H₆⁵⁺ as a ladder, lowest π state: a lower bound from the local energy of a combination of Slater functions

An electron moves around these fixed nuclei, with positions (x, y, z) in bohr:
  1: charge 1 at (8, 4, 0)
  2: charge 1 at (8, −4, 0)
  3: charge 1 at (0, 4, 0)
  4: charge 1 at (0, −4, 0)
  5: charge 1 at (−8, 4, 0)
  6: charge 1 at (−8, −4, 0)
E is the lowest level that is odd in z. In atomic units, without the constant repulsion between the nuclei, H = −∇²/2 + V, where V is the sum over the nuclei of −(charge)/(distance from the nucleus). The lowest such state is χ = z times a positive function, as it has no nodes beyond those that its symmetry forces. Since ∇²χ = 0, ∇²(χf) = χΔf, where Δf = ∇²f + 2∇χ·∇f/χ.
A variational calculation with many Gaussians gives E ≈ −0.6805 (computed). The task is to prove a lower bound without a basis set.

Terms that are alike share a coefficient, and are written as sums:
  Σ is over all the nuclei
  Σ_A is over nuclei 1, 2, 5 and 6
  Σ_B is over nuclei 3 and 4
  Σ_K is over the pairs (1, 2) and (5, 6), 8.0 apart
  Σ_L is over the pairs (1, 3), (2, 4), (5, 3) and (6, 4), 8.0 apart
  Σ_M is over the pair (3, 4), 8.0 apart
  Σ_N is over the pairs (1, 4), (2, 3), (5, 4) and (6, 3), 11 apart
  Σ_T is over the triples (1, 2, 3), (2, 1, 4), (5, 6, 3) and (6, 5, 4)
  Σ_U is over the triples (1, 3, 4), (2, 4, 3), (5, 3, 4) and (6, 4, 3)
Inside a sum, a, b and d are the electron's distances from the first, second and third nucleus. So |∇a| = 1 and Δa = 4/a, and c = ∇a·∇b is the cosine of the angle between the directions to the two nuclei. Also r² = x² + y² + z².

For a positive function P, which may have cusps but no kink across a surface, the local energy of φ = χP is
  W = Hφ/φ = V − ΔP/(2P).
For any state ψ of this symmetry, integration by parts gives ⟨ψ|H − W|ψ⟩ = ∫|∇ψ − ψ∇φ/φ|²/2 ≥ 0, so E ≥ inf W (Barta's inequality). If P is a linear combination of fixed functions, W ≥ a given bound is one linear constraint on the coefficients for each point, so the best bound comes from linear programs, and needs no integrals. Only a few constraints are active. Adding a multiple of f to P changes W at the rate ((V − W)f − Δf/2)/P. The sum of these rates, weighted by the active constraints' Lagrange multipliers, is the rate at which the best bound starts to change, so it gives the coefficient's sign. The exception is an f that outgrows P far away, as a negative coefficient would then make P negative. Limits are for ε → 0⁺. Where W diverges, the constraint is that its leading coefficient is not negative, and the rates are those of that coefficient. The rates use the printed coefficients. Multipliers and optimized values are only computed. The multipliers add up to 1, apart from those where W diverges, and negligible ones are left out. “Proved” means that P > 0 and W ≥ the bound were verified for all configurations by interval arithmetic on boxes, with 1/r as a coordinate far away, and with each pole bounded through its coefficient. Proved bounds are rounded down, and the gaps and their percentages come from the bounds and E as printed.

Far away, W tends to −k²/2 if P falls off as exp(−kr), so the bound can only approach E if k ≤ √(−2E) ≈ 1.17. Start with equal orbitals on all the nuclei, P = Σ(exp(−a)). At a nucleus, W has a pole with coefficient 2/P minus the charge. For one nucleus of each kind:
  nucleus 1: P ≈ 1.001, coefficient 0.998
  nucleus 3: P ≈ 1.001, coefficient 0.998
No pole is negative, and E ≥ −1.02 is proved, which leaves a gap of 0.34 to the computed E. W is lowest at (3.8, 0, 0), 5.5 from nuclei 3 and 4, which is constraint (1).

Each new term comes from a scan of simple ones, with exponents and constants sized from the variational calculation. Every candidate in turn is added, with all the coefficients roughly optimized, and is set aside if that fails or makes them very large. One of the rest is picked by how close its bound comes to the computed E, with a penalty for a long formula. The other candidates shown are sampled afterwards, favouring those that gain, but leaving out any that beat it or nearly tie. Pairs of the candidates shown are tried too, though some may be skipped. A pair is kept only if it looks clearly better than those tried that include the term picked and have no tiny coefficient. The search also tries dropping a term that it added earlier. These tries are reported only when they are adopted.

Round 1. About 110 candidates are tried for a term βf, including these:
  f = Σ_N((a + b) exp(−0.5a − 0.5b)), Δf = Σ_N((4/a + 4/b − 6 − 2a/b − 2b/a + 0.5a + 0.5b − 2c + 0.5ac + 0.5bc) exp(−0.5a − 0.5b)). It outgrows P far away, so β ≥ 0.
  f = Σ_K((a + b)² exp(−0.5a − 0.5b)), Δf = Σ_K((8(a + b)/a − 2(a + b)²/a + 8(a + b)/b − 2(a + b)²/b + 4(1 + c) − 4(1 + c)(a + b) + 0.5(1 + c)(a + b)²) exp(−0.5a − 0.5b)). It outgrows P far away, so β ≥ 0.
  f = Σ_N(exp(−0.8a − 0.2b)), Δf = Σ_N((−3.2/a − 0.8/b + 0.04(17 + 8c)) exp(−0.8a − 0.2b)).
  f = Σ_L((a − b) exp(−a)), Δf = Σ_L((4/a − 4/b − 6 + 4b/a + a − b + 2c) exp(−a)).
  f = Σ_A(a² exp(−1.5a)), Δf = Σ_A((10 − 12a + 2.25a²) exp(−1.5a)).
With all the coefficients optimized again:
  f | rate at (1) | best β | bound
  Σ_N((a + b) exp(−0.5a − 0.5b)) | 2.5 | 6.1 | −0.75
  Σ_K((a + b)² exp(−0.5a − 0.5b)) | 7.9 | 0.061 | −0.96
  Σ_N(exp(−0.8a − 0.2b)) | 0.14 | 110 | −0.94
  Σ_L((a − b) exp(−a)) | 0.43 | 0.10 | −0.98
  Σ_A(a² exp(−1.5a)) | −0.075 | −0.27 | −0.99
Keep Σ_N((a + b) exp(−0.5a − 0.5b)), so that P = Σ(exp(−a)) + β Σ_N((a + b) exp(−0.5a − 0.5b)).
With β = 6, E ≥ −0.753 is proved, which leaves a gap of 0.073.
At the optimum, the active constraints are:
  (1) (2.5, 6.7, 0), 3.7 from nucleus 3: multiplier 0.84
  (2) (0, 0.9, 0), 3.1 from nucleus 3: multiplier 0.16

Round 2. About 110 candidates are tried for a term γf, including these:
  f = Σ_K(exp(−0.75a − 0.75b)), Δf = Σ_K((−3/a − 3/b + 1.125 + 1.125c) exp(−0.75a − 0.75b)).
  f = Σ_L((b − a) exp(−b)), Δf = Σ_L((−4/a + 4/b − 6 + 4a/b − a + b + 2c) exp(−b)).
  f = Σ_N(ab exp(−0.75a − 0.75b)), Δf = Σ_N((4a/b + 4b/a − 1.5a(3 + c) − 1.5b(3 + c) + 2c + 1.125ab(1 + c)) exp(−0.75a − 0.75b)).
  f = Σ_U((a + b + d) exp(−0.34a − 0.34b − 0.34d)).
With all the coefficients optimized again:
  f | rates at (1), (2) | weighted sum | best γ | bound
  Σ_K(exp(−0.75a − 0.75b)) | −0.0000084, −0.0000042 | −0.0000077 | no gain (meaning under about 1% of what is left to gain)
  Σ_L((b − a) exp(−b)) | 0.16, 0.15 | 0.16 | 0.044 | −0.748
  Σ_N(ab exp(−0.75a − 0.75b)) | −0.00066, 0.00060 | −0.00046 | no gain
  Σ_U((a + b + d) exp(−0.34a − 0.34b − 0.34d)) | 0.012, 0.040 | 0.016 | 1.1 | −0.734
Keep Σ_U((a + b + d) exp(−0.34a − 0.34b − 0.34d)), so that P = Σ(exp(−a)) + β Σ_N((a + b) exp(−0.5a − 0.5b)) + γ Σ_U((a + b + d) exp(−0.34a − 0.34b − 0.34d)).
With γ = 1.1 and β = 2, E ≥ −0.736 is proved, which leaves a gap of 0.056.

Round 3. So far k = 1. Try other values in P = Σ(exp(−ka)) + β Σ_N((a + b) exp(−0.5ka − 0.5kb)) + γ Σ_U((a + b + d) exp(−ka/3 − kb/3 − kd/3)), with k/3 rounded up to two digits, optimizing the coefficients for each:
  k = 0.83: −0.748
  k = 0.93: −0.729
  k = 1: −0.734
  k = 1.1: −0.780
Keep k = 0.93, so that P = Σ(exp(−0.93a)) + β Σ_N((a + b) exp(−0.465a − 0.465b)) + γ Σ_U((a + b + d) exp(−0.31a − 0.31b − 0.31d)).
With γ = 1 and β = 1, E ≥ −0.731 is proved, which leaves a gap of 0.051.
At the optimum, the active constraints are:
  (1) (0, 1.76, 0), 2.2 from nucleus 3: multiplier 0.73
  (2) (8.7, 0, 0), 4.1 from nuclei 1 and 2: multiplier 0.27

Round 4. About 110 candidates are tried for a term δf, including these:
  f = Σ_T(exp(−0.31a − 0.31b − 0.31d)).
  f = exp(−1.5√(20 + r²)), Δf = (2.25r²/(20 + r²) + 1.5r²/((20 + r²)√(20 + r²)) − 7.5/√(20 + r²)) exp(−1.5√(20 + r²)).
  f = Σ_N((a − b)² exp(−0.465a − 0.465b)), Δf = Σ_N((8(a − b)/a − 1.86(a − b)²/a − 8(a − b)/b − 1.86(a − b)²/b + 4(1 − c) + 0.43245(1 + c)(a − b)²) exp(−0.465a − 0.465b)).
  f = Σ_K((a − b) exp(−0.93a) + (b − a) exp(−0.93b)), Δf = Σ_K((4/a − 3.72(a − b)/a − 4/b + 1.86(c − 1) + 0.8649(a − b)) exp(−0.93a) + (−4/a + 4/b − 3.72(b − a)/b + 1.86(c − 1) + 0.8649(b − a)) exp(−0.93b)).
  f = Σ_B(exp(−0.93a)), Δf = Σ_B((0.8649 − 3.72/a) exp(−0.93a)).
With all the coefficients optimized again:
  f | rates at (1), (2) | weighted sum | best δ | bound
  Σ_T(exp(−0.31a − 0.31b − 0.31d)) | −0.0012, 0.013 | 0.0026 | 4.3 | −0.716
  exp(−1.5√(20 + r²)) | 0.00033, −0.0000021 | 0.00024 | 24 | −0.726
  Σ_N((a − b)² exp(−0.465a − 0.465b)) | 0.13, 0.080 | 0.12 | 0.41 | −0.713
  Σ_K((a − b) exp(−0.93a) + (b − a) exp(−0.93b)) | 0.0015, 0.64 | 0.17 | 0.089 | −0.716
  Σ_B(exp(−0.93a)) | 0.0095, −0.00068 | 0.0068 | 5.9 | −0.722
Keep Σ_N((a − b)² exp(−0.465a − 0.465b)), so that P = Σ(exp(−0.93a)) + β Σ_N((a + b) exp(−0.465a − 0.465b)) + γ Σ_U((a + b + d) exp(−0.31a − 0.31b − 0.31d)) + δ Σ_N((a − b)² exp(−0.465a − 0.465b)).
With δ = 0.4, γ = 1.3 and β = 0.9, E ≥ −0.714 is proved, which leaves a gap of 0.034.
At the optimum, the active constraints are:
  (1) (2.4, 6.1, 0), 3.2 from nucleus 3: multiplier 0.85
  (2) (5.7, 0, 0), 4.6 from nuclei 1 and 2: multiplier 0.09
  (3) (8, 0, 0), 4.0 from nuclei 1 and 2: multiplier 0.06

Round 5. About 110 candidates are tried for a term ηf, including these:
  f = Σ_L(ab exp(−0.75a − 0.75b)), Δf = Σ_L((4a/b + 4b/a − 1.5a(3 + c) − 1.5b(3 + c) + 2c + 1.125ab(1 + c)) exp(−0.75a − 0.75b)).
  f = Σ_M(b² exp(−0.93a) + a² exp(−0.93b)), Δf = Σ_M((10 − 3.72b²/a + 0.8649b² − 3.72bc) exp(−0.93a) + (10 − 3.72a²/b + 0.8649a² − 3.72ac) exp(−0.93b)). It outgrows P far away, so η ≥ 0.
  f = Σ_L(exp(−0.465a − 0.465b)/(a + b)), Δf = Σ_L((−1.86/(a(a + b)) − 1.86/(b(a + b)) + 0.43245(1 + c)/(a + b) − 4/(a(a + b)²) − 4/(b(a + b)²) + 1.86(1 + c)/(a + b)² + 4(1 + c)/(a + b)³) exp(−0.465a − 0.465b)).
  f = Σ_L(a² exp(−0.93b)), Δf = Σ_L((10 − 3.72a²/b + 0.8649a² − 3.72ac) exp(−0.93b)). It outgrows P far away, so η ≥ 0.
With all the coefficients optimized again:
  f | rates at (1), (2), (3) | weighted sum | best η | bound
  Σ_L(ab exp(−0.75a − 0.75b)) | 0.023, −0.0023, −0.0035 | 0.019 | 0.16 | −0.710
  Σ_M(b² exp(−0.93a) + a² exp(−0.93b)) | 3.4, −0.15, −0.052 | 2.9 | 0.013 | −0.705
  Σ_L(exp(−0.465a − 0.465b)/(a + b)) | 0.0016, −0.00024, −0.00030 | 0.0013 | 2.4 | −0.711
  Σ_L(a² exp(−0.93b)) | 1.6, −0.53, −0.18 | 1.3 | 0.23 | −0.703
Keep Σ_L(a² exp(−0.93b)), so that P = Σ(exp(−0.93a)) + β Σ_N((a + b) exp(−0.465a − 0.465b)) + γ Σ_U((a + b + d) exp(−0.31a − 0.31b − 0.31d)) + δ Σ_N((a − b)² exp(−0.465a − 0.465b)) + η Σ_L(a² exp(−0.93b)).
With η = 0.2, δ = 7, γ = 36 and β = 11, E ≥ −0.704 is proved, which leaves a gap of 0.024.

Round 6. About 110 candidates are tried for a term ζf, including these:
  f = Σ_L(exp(−0.186a − 0.744b)), Δf = Σ_L((−0.744/a − 2.976/b + 0.034596(17 + 8c)) exp(−0.186a − 0.744b)).
  f = Σ_B(exp(−1.5a)), Δf = Σ_B((2.25 − 6/a) exp(−1.5a)).
  f = Σ_U(abd exp(−0.31a − 0.31b − 0.31d)). It outgrows P far away, so ζ ≥ 0.
  f = Σ_N(exp(−0.465a − 0.465b)), Δf = Σ_N((−1.86/a − 1.86/b + 0.43245(1 + c)) exp(−0.465a − 0.465b)).
  f = Σ_A(a exp(−0.93a)), Δf = Σ_A((4/a − 5.58 + 0.8649a) exp(−0.93a)).
  f = Σ_B(a² exp(−3a)), Δf = Σ_B((10 − 24a + 9a²) exp(−3a)).
  f = Σ_B(a² exp(−1.5a)), Δf = Σ_B((10 − 12a + 2.25a²) exp(−1.5a)).
With all the coefficients optimized again:
  f | best ζ | bound
  Σ_L(exp(−0.186a − 0.744b)) | 0.86 | −0.7027
  Σ_B(exp(−1.5a)) | −9.2 | −0.7003
  Σ_U(abd exp(−0.31a − 0.31b − 0.31d)) | no gain
  Σ_N(exp(−0.465a − 0.465b)) | 560 | −0.7007
  Σ_A(a exp(−0.93a)) | no gain
  Σ_B(a² exp(−3a)) | −26 | −0.6996
  Σ_B(a² exp(−1.5a)) | 4.1 | −0.6985
Keep Σ_B(a² exp(−1.5a)), so that P = Σ(exp(−0.93a)) + β Σ_N((a + b) exp(−0.465a − 0.465b)) + γ Σ_U((a + b + d) exp(−0.31a − 0.31b − 0.31d)) + δ Σ_N((a − b)² exp(−0.465a − 0.465b)) + η Σ_L(a² exp(−0.93b)) + ζ Σ_B(a² exp(−1.5a)).
With ζ = 4, η = 0.11, δ = 7, γ = 36 and β = 13, E ≥ −0.699 is proved, which leaves a gap of 0.019.

Round 7. About 110 candidates are tried for a term κf, including these:
  f = Σ_A(a exp(−1.5a)), Δf = Σ_A((4/a − 9 + 2.25a) exp(−1.5a)).
  f = Σ_T(exp(−0.31a − 0.31b − 0.31d)).
  f = r² exp(−0.93√(20 + r²)), Δf = (10 + 0.8649r⁴/(20 + r²) + 0.93r⁴/((20 + r²)√(20 + r²)) − 8.37r²/√(20 + r²)) exp(−0.93√(20 + r²)).
  f = z² exp(−0.93√(20 + r²))/(20 + r²), Δf = (6/(20 + r²) − 8.37z²/((20 + r²)√(20 + r²)) − 18z²/(20 + r²)² + 0.8649r²z²/(20 + r²)² + 4.65r²z²/((20 + r²)²√(20 + r²)) + 8r²z²/(20 + r²)³) exp(−0.93√(20 + r²)).
  f = Σ_N(exp(−0.465a − 0.465b)/(a + b)), Δf = Σ_N((−1.86/(a(a + b)) − 1.86/(b(a + b)) + 0.43245(1 + c)/(a + b) − 4/(a(a + b)²) − 4/(b(a + b)²) + 1.86(1 + c)/(a + b)² + 4(1 + c)/(a + b)³) exp(−0.465a − 0.465b)).
With all the coefficients optimized again:
  f | best κ | bound
  Σ_A(a exp(−1.5a)) | no gain
  Σ_T(exp(−0.31a − 0.31b − 0.31d)) | 99 | −0.6946
  r² exp(−0.93√(20 + r²)) | −0.43 | −0.6976
  z² exp(−0.93√(20 + r²))/(20 + r²) | −62 | −0.6969
  Σ_N(exp(−0.465a − 0.465b)/(a + b)) | 1900 | −0.6973
Keep Σ_T(exp(−0.31a − 0.31b − 0.31d)), so that P = Σ(exp(−0.93a)) + β Σ_N((a + b) exp(−0.465a − 0.465b)) + γ Σ_U((a + b + d) exp(−0.31a − 0.31b − 0.31d)) + δ Σ_N((a − b)² exp(−0.465a − 0.465b)) + η Σ_L(a² exp(−0.93b)) + ζ Σ_B(a² exp(−1.5a)) + κ Σ_T(exp(−0.31a − 0.31b − 0.31d)).
With κ = 100, ζ = 4, η = 0.09, δ = 3, γ = 28 and β = −12, E ≥ −0.6951 is proved, which leaves a gap of 0.015.

In all, P = Σ(exp(−0.93a)) − 12 Σ_N((a + b) exp(−0.465a − 0.465b)) + 28 Σ_U((a + b + d) exp(−0.31a − 0.31b − 0.31d)) + 3 Σ_N((a − b)² exp(−0.465a − 0.465b)) + 0.09 Σ_L(a² exp(−0.93b)) + 4 Σ_B(a² exp(−1.5a)) + 100 Σ_T(exp(−0.31a − 0.31b − 0.31d))
gives E ≥ −0.6951. The gap is 2.1% of the binding energy, −E.